Partition function of an Ising spin glass on a prism over an 8-gon

Spins σ = ±1 on sites a to p have H = −ΣJσσ′ over 24 bonds.
J = 1: ab, ah, ai, bc, bj, ck, de, ef, gh, hp, ip, kl, mn, no, op
J = −1: cd, dl, em, fg, fn, go, ij, jk, lm
Bound ln Z at kT = 2.

Bounds are rounded outwards (lower ones down, upper ones up), and the gaps between them come from the printed numbers.

As a trial state, keep only the tree ab, ah, bc, cd, ck, dl, ef, em, fg, gh, hp, ij, ip, mn, no. Correlations multiply along it, with t = tanh(1/2) = 0.4621, so the other bonds' J⟨σσ⟩ are: ai via hp, t³; bj via ahpi, −t⁵; de via cbahgf, t⁷; fn via em, t³; go via femn, −t⁵; jk via iphabc, t⁷; kl via cd, t³; lm via dcbahgfe, −t⁹; op via nmefgh, t⁷. Gibbs–Bogoliubov adds (3t³ − 2t⁵ + 3t⁷ − t⁹)/T to 16 ln 2 + 15 ln cosh(1/2), so ln Z ≥ 13.025. Retuning the tree's correlations gives 13.075, with ck moving most, to 0.59.

If a random tree contains each bond with probability ρ, then H is the mean of tree models with couplings J/ρ, and convexity bounds ln Z from above. With the two trees
ai, bc, cd, ck, de, dl, ef, fn, gh, go, ij, ip, jk, mn, no
ab, ah, ai, bc, bj, ck, dl, em, fg, gh, hp, kl, lm, no, op
equally likely, ln Z ≤ 16 ln 2 + 9 ln cosh(1) + 6 ln cosh(1/2) ≤ 15.716. Over all 150,528 spanning trees, ρ is the effective resistance: 97/168 on ai, bj, ck, dl, em, fn, go, hp; 109/168 on ab, ah, bc, cd, de, ef, fg, gh, ij, ip, jk, kl, lm, mn, no, op. That gives 15.460.

Any n sites can hold Σρ ≤ n − 1, and within that limit the best ρ evens out |J|/ρ. The densest part is the whole graph, with Σ|J| = 24 for 15 tree bonds. So ln Z ≤ 16 ln 2 + 15 ln cosh(4/5) ≤ 15.452, whatever the signs.

Splitting Z by the relative signs of some spins merges them into one, which feels the sum of their fields. Each line bounds one branch's ln Z with its own best ρ, after any constant ΣJσσ′/T among the merged spins.
a = j: field 2b + h − k; 15 ln 2 + ln cosh(1) + 12 ln cosh(19/24) + ln cosh(1/2) ≤ 14.374
a = −j: field h + 2i + k; 15 ln 2 + ln cosh(1) + 12 ln cosh(19/24) + ln cosh(1/2) ≤ 14.374
a = j = c: field 3b − d + h; 14 ln 2 + ln cosh(3/2) + 10 ln cosh(3/4) + 2 ln cosh(1/2) ≤ 13.3824
a = j = −c: field b + d + h − 2k; 14 ln 2 + ln cosh(1) + 10 ln cosh(4/5) + 2 ln cosh(1/2) ≤ 13.2857
a = −j = c: field b − d + h + 2i + 2k; 14 ln 2 + 2 ln cosh(1) + 10 ln cosh(17/20) + ln cosh(1/2) ≤ 13.9382
a = −j = −c: field −b + d + h + 2i; 14 ln 2 + ln cosh(1) + 10 ln cosh(4/5) + 2 ln cosh(1/2) ≤ 13.2857
a = j = c = l: field 3b − 2d + h + k − m; 13 ln 2 + ln cosh(3/2) + ln cosh(1) + 8 ln cosh(13/16) + 2 ln cosh(1/2) ≤ 12.934
a = j = c = −l: field 3b + h − k + m; 13 ln 2 + ln cosh(3/2) + 8 ln cosh(3/4) + 3 ln cosh(1/2) ≤ 12.293
a = j = −c = l: field b + h − k − m; 13 ln 2 + 8 ln cosh(3/4) + 4 ln cosh(1/2) ≤ 11.558
a = j = −c = −l: field b + 2d + h − 3k + m; 13 ln 2 + ln cosh(3/2) + ln cosh(1) + 8 ln cosh(13/16) + 2 ln cosh(1/2) ≤ 12.934
a = −j = c = l: field b − 2d + h + 2i + 3k − m; 13 ln 2 + ln cosh(3/2) + 2 ln cosh(1) + 8 ln cosh(7/8) + ln cosh(1/2) ≤ 13.591
a = −j = c = −l: field b + h + 2i + k + m; 13 ln 2 + ln cosh(1) + 8 ln cosh(13/16) + 3 ln cosh(1/2) ≤ 12.198
a = −j = −c = l: field −b + h + 2i + k − m; 13 ln 2 + ln cosh(1) + 8 ln cosh(13/16) + 3 ln cosh(1/2) ≤ 12.198
a = −j = −c = −l: field −b + 2d + h + 2i − k + m; 13 ln 2 + 2 ln cosh(1) + 8 ln cosh(7/8) + 2 ln cosh(1/2) ≤ 12.856
The table sums Z over these branches and those of further splits, giving each its own retuned tree for the lower bound. The spins are picked greedily for the upper bound, in an untimed search. Gaps are relative to ln Z − 16 ln 2, which by enumeration is 2.762.
spins merged | ln Z ≥ | ln Z ≤ | gap | time
aj | 13.267 | 15.068 | 65% | 0.2 s
ajc | 13.353 | 14.900 | 56% | 0.3 s
ajcl | 13.426 | 14.820 | 50% | 0.5 s
ajcle | 13.547 | 14.571 | 37% | 0.8 s
ajcleg | 13.730 | 14.316 | 21% | 1 s
ajclegp | 13.818 | 14.015 | 7.1% | 1 s
ajclegpn | 13.852 | 13.853 | 0.036% | 0.5 s

Of eight rings of 4 bonds, abji, bckj, deml, fgon and ghpo are frustrated. Enumeration gives the levels −18 (×2), −16 (×24), −14 (×146), −12 (×544), … and ln Z = 13.852. Bethe's choice ρ = 1 gives 13.973, which the bounds already show to be too high. At other temperatures, without branching, ln Z is bounded as follows.
T | tree ≥ | exact | reweighted ≤
8 | 11.20 | 11.28 | 11.39
4 | 11.56 | 11.82 | 12.26
1 | 19.52 | 20.29 | 25.30
1/2 | 36.79 | 36.91 | 48.72